Magnetization steps of spins 3/2 on a ring of 5 with one edge capped

All 6 sites have spin s = 3/2. H = Σ J Sᵢ·Sⱼ over 7 bonds:
J = 2 on 1–5, 1–6, 2–3, 2–6
J = 1 on 1–2, 3–4, 4–5
Bound the lowest energy E(S) of each total spin. With M the total Sᶻ, which M are provably the ground state's in H − hM?

Bounds on E(S) are rounded outwards (lower ones down, upper ones up), and the largest ε is rounded up. Gaps, steps and percentages come from the printed numbers.

The polarized state has E(9) = 3×2.25 + 4×4.5 = 24.75. A magnon Σ uᵢS⁻ᵢ lowers this by ε if εuᵢ = Σⱼ J sⱼ(uᵢ − uⱼ). Here Σⱼ J sⱼ is 7.5 on {1,2}, 4.5 on {3,5}, 3 on {4} and 6 on {6}, which leads to ε(ε − 3)(ε − 6)(ε − 21/2)(ε² − (27/2)ε + 27) = 0. The largest ε is the top root of ε² − (27/2)ε + 27, just under 11.0585. With each spin split into 2s spins 1/2, magnons are bosons whose hard cores and SᶻSᶻ repulsion (J > 0) only raise the energy, so E(9 − k) ≥ 24.75 − 11.0585k, and ε is the saturation field.

For S = 7, split H − (85/9)M into solvable pieces, whose minima add up to a lower bound. S(A) sums the spins on the sites A, and a ⊗ b → c gives the sizes of two spins and of their sum. M′ is a piece's own M:
  (10/9) S₁·S₅ − (10/3)M′ is least at 3/2 ⊗ 3/2 → 2: (10/9)×(−3/4) − (10/3)×2 = −15/2; likewise S₂·S₃
  (1/9) S₁·S₆ − (2/9)M′ is least at 3/2 ⊗ 3/2 → 1: (1/9)×(−11/4) − (2/9)×1 = −19/36; likewise S₂·S₆
  S₃·S₄ − 3M′ is least at 3/2 ⊗ 3/2 → 2: −3/4 − 3×2 = −27/4; likewise S₄·S₅
  (8/9) S₁·S(5,6) − (28/9)M′ is least at 3/2 ⊗ 3 → 5/2: (8/9)×(−7/2) − (28/9)×(5/2) = −98/9; likewise S₂·S(3,6)
  (1/2) S(1,2,6)² − (25/9)M′ is least at spin 5/2: (1/2)×(35/4) − (25/9)×(5/2) = −185/72
Bonds in several pieces get their full J: 10/9 + 8/9 = 2 on 1–5; 1 + 8/9 + 1/9 = 2 on 1–6 (and bonds equivalent by symmetry). The pieces' fields total 10/3 + 28/9 + 25/9 + 2/9 = 85/9 on 1, 2; 10/3 + 28/9 + 3 = 85/9 on 3, 5; 2×3 = 6 on 4; 2×28/9 + 25/9 + 2×2/9 = 85/9 on 6. The field missing on single spins costs at most (31/9)×(3/2) = 31/6. Subtract the squares' s(s+1) terms, 45/8. The sum is −2×15/2 − 2×19/36 − 2×27/4 − 2×98/9 − 185/72 − 31/6 − 45/8 = −2329/36, so at M = S, E(S) ≥ −2329/36 + (85/9)S.

A moment bound minimizes ⟨H⟩ requiring only ⟨O†O⟩ ≥ 0 for spin polynomials O of a given degree (at degree 3, scalars and vectors on connected sites), and that S² acts as S(S+1) in the moments used. From degree 2 it also uses two facts about a sector's lowest state: ⟨[H, Sᵢ·Sⱼ×Sₖ]⟩ = 0, and ⟨[O, [H, O]]⟩ ≥ 0 for O = Σ c Sᵢ·Sⱼ. At S = 7 the sizes are 9 (<0.1 s), 75 (<0.1 s) and 247 (0.1 s) moments. Certified bounds on E(S), with the pieces retuned for each S:
S | multiplets | magnons ≥ | pieces ≥ | degree 1 ≥ | degree 2 ≥ | degree 3 ≥ | trial ≤
8 | 5 | 13.691 | 12.250 | 4.407 | 13.477 | 13.691 | 13.692
7 | 15 | 2.633 | 1.416 | −4.414 | 3.792 | 4.017 | 4.036
6 | 35 | −8.426 | −7.750 | −11.976 | −4.458 | −4.204 | −4.077
5 | 64 | −19.484 | −15.250 | −18.341 | −11.371 | −11.096 | −11.017
4 | 96 | −30.543 | −22.050 | −23.562 | −16.983 | −16.726 | −16.572
3 | 120 | −41.601 | −26.500 | −27.680 | −21.308 | −21.110 | −21.033
2 | 120 | −52.660 | −29.250 | −30.732 | −24.379 | −24.235 | −24.176
1 | 90 | −63.718 | −29.250 | −32.748 | −26.348 | −26.239 | −26.209
0 | 34 | −74.777 | −29.250 | −33.751 | −27.301 | −27.212 | −27.207

Relative to the spectrum's width, about 24.75 + 27.207 = 51.957, the worst gaps to the trial energies are 92% for magnons (at S = 0), 11% for pieces (at S = 4), 18% for degree 1 (at S = 8), 0.79% for degree 2 (at S = 4) and 0.30% for degree 3 (at S = 4).

M = S is lowest wherever its trial energy − hS is below the lower bound − hS′ of every other spin S′. That proves these steps below saturation:
  M = 0 between h = 0 and −26.239 + 27.207 = 0.968
  M = 1 between h = −26.209 + 27.212 = 1.003 and −24.235 + 26.209 = 1.974
  M = 2 between h = −24.176 + 26.239 = 2.063 and −21.11 + 24.176 = 3.066
  M = 3 between h = −21.033 + 24.235 = 3.202 and −16.726 + 21.033 = 4.307
  M = 4 between h = −16.572 + 21.11 = 4.538 and −11.096 + 16.572 = 5.476
  M = 5 between h = −11.017 + 16.726 = 5.709 and −4.204 + 11.017 = 6.813
  M = 6 between h = −4.077 + 11.096 = 7.019 and 4.017 + 4.077 = 8.094
  M = 7 between h = 4.036 + 4.204 = 8.24 and 13.691 − 4.036 = 9.655
  M = 8 between h = 13.692 − 4.017 = 9.675 and 24.75 − 13.692 = 11.058
The widest of these, at 7/9 of the full M, spans 13% of the saturation field.